Bounds along a uniform stretch of He₄H⁷⁺ (centred tetrahedron)

Two electrons move in the continuum around fixed nuclei: He(1), He(2), He(3) and He(4) form a regular tetrahedron, at a distance R from H at its centre. In atomic units Ĥ = h₁ + h₂ + 1/r₁₂ + 22.6969…/R, with h = −∇²/2 − 1/r_H − 2/r_He(1) − 2/r_He(2) − 2/r_He(3) − 2/r_He(4), and the last term of Ĥ is the Coulomb energy among the centres. The point group is Td, with H at (0, 0, 0)R and He(1) at (0.58, 0.58, 0.58)R and the others placed by symmetry. Enclose the lowest singlet and triplet at R = 0.8, 1.25 and 2.5, and the two-electron levels between those sizes.

Bounds are rounded outwards (lower ones down, upper ones up), with a²L rounded down and the tangents' coefficients up. Gaps come from the printed numbers.

Certified lower bounds on the lowest few levels of h are:

R | 1a₁ | 1t₂ | 2a₁ | 2t₂
0.8 | −9.478 | −6.924 | −4.715 | −4.278
1.25 | −6.735 | −5.583 | −4.192 | −3.751
2.5 | −3.992 | −3.891 | −3.411 | −2.657

The electrons' repulsion is positive, so filling those levels gives a lower bound, called bare. Bazley's bound restores part of the repulsion, by the Cauchy–Schwarz inequality 1/r₁₂ ≥ (Q r₁₂ Q)⁻¹ on a set Q of orbital pairs. Correlated Gaussians give the upper bound. If that lies below Bazley's bound ρ on the next level of the same symmetry (or a later one, if several are treated together), their residual, weighted by the inverse kinetic energy, gives a third lower bound (Temple and Lehmann). The lowest singlet has no node and so is totally symmetric, while for other spins the lower bounds are taken over every symmetry and Gaussians are tried in the likeliest. The leading configurations' weights are uncertified. These first tables omit the Coulomb energy among the centres, and give in brackets the gap to the upper bound as a share of the trial function's mean electron repulsion W.

R | lowest singlet found | W | bare | Bazley | ρ | best enclosure
0.8 | ¹A₁ (1a₁)² 98% | 1.189 | −18.956 | −17.740 (4.0%) | −13.318 | [−17.6920630, −17.6919895] (0.0062%)
1.25 | ¹A₁ (1a₁)² 97% | 0.802 | −13.470 | −12.636 (5.0%) | −10.325 | [−12.596133, −12.595904] (0.029%)
2.5 | ¹A₁ (1a₁)² 83%, (1t₂)² 15% | 0.290 | −7.984 | −7.656 (2.6%) | −7.071 | [−7.648694, −7.648574] (0.041%)

R | lowest triplet found | W | bare | Bazley | ρ | best enclosure
0.8 | ³T₂ 1a₁ 1t₂ over 99% | 0.835 | −16.402 | −15.559 (1.4%) | −13.02 | [−15.5473337, −15.5472428] (0.011%)
1.25 | ³T₂ 1a₁ 1t₂ over 99% | 0.592 | −12.318 | −11.726 (2.8%) | −9.91 | [−11.7093305, −11.7092437] (0.015%)
2.5 | ³T₂ 1a₁ 1t₂ 99% | 0.272 | −7.883 | −7.608 (2.6%) | −6.941 | [−7.601175, −7.601050] (0.046%)

R | triplet − singlet with Bazley's bounds | with the best
0.8 | [2.1329895, 2.1927572] | [2.1446558, 2.1448202]
1.25 | [0.869904, 0.9267563] | [0.8865735, 0.8868893]
2.5 | [0.040574, 0.054950] | [0.047399, 0.047644]

Scaling lengths by R turns R²Ĥ into a kinetic energy plus R times a fixed potential, so for the total energy R²E is concave. At each size a, adding the centres' unrounded energy gives totals L ≤ E ≤ U. Chords of a²L bound R²E from below, and the trial function, of kinetic energy T, gives the tangent a²T + a(U − T)R from above. U is raised by 0.0001, which covers the rounding of T for R ≥ a/2.

a | singlet [L, U] | T | a²L | tangent | halfway to the next size
0.8 | [10.6791, 10.6793] | 4.5387 | 6.8346 | 2.9048 + 4.9125R | E(1.025) ∈ [7.38, 7.56]
1.25 | [5.5614, 5.5618] | 2.8692 | 8.6896 | 4.4832 + 3.3658R | E(1.875) ∈ [2.50, 3.08]
2.5 | [1.4300, 1.4304] | 3.2345 | 8.9375 | 20.2157 − 4.5102R | —

a | triplet [L, U] | T | a²L | tangent | halfway to the next size
0.8 | [12.8238, 12.8241] | 6.0380 | 8.2072 | 3.8644 + 5.4289R | E(1.025) ∈ [8.70, 8.96]
1.25 | [6.4482, 6.4485] | 4.0751 | 10.0753 | 6.3674 + 2.9668R | E(1.875) ∈ [2.74, 3.40]
2.5 | [1.4776, 1.4779] | 3.5467 | 9.2350 | 22.1669 − 5.1720R | —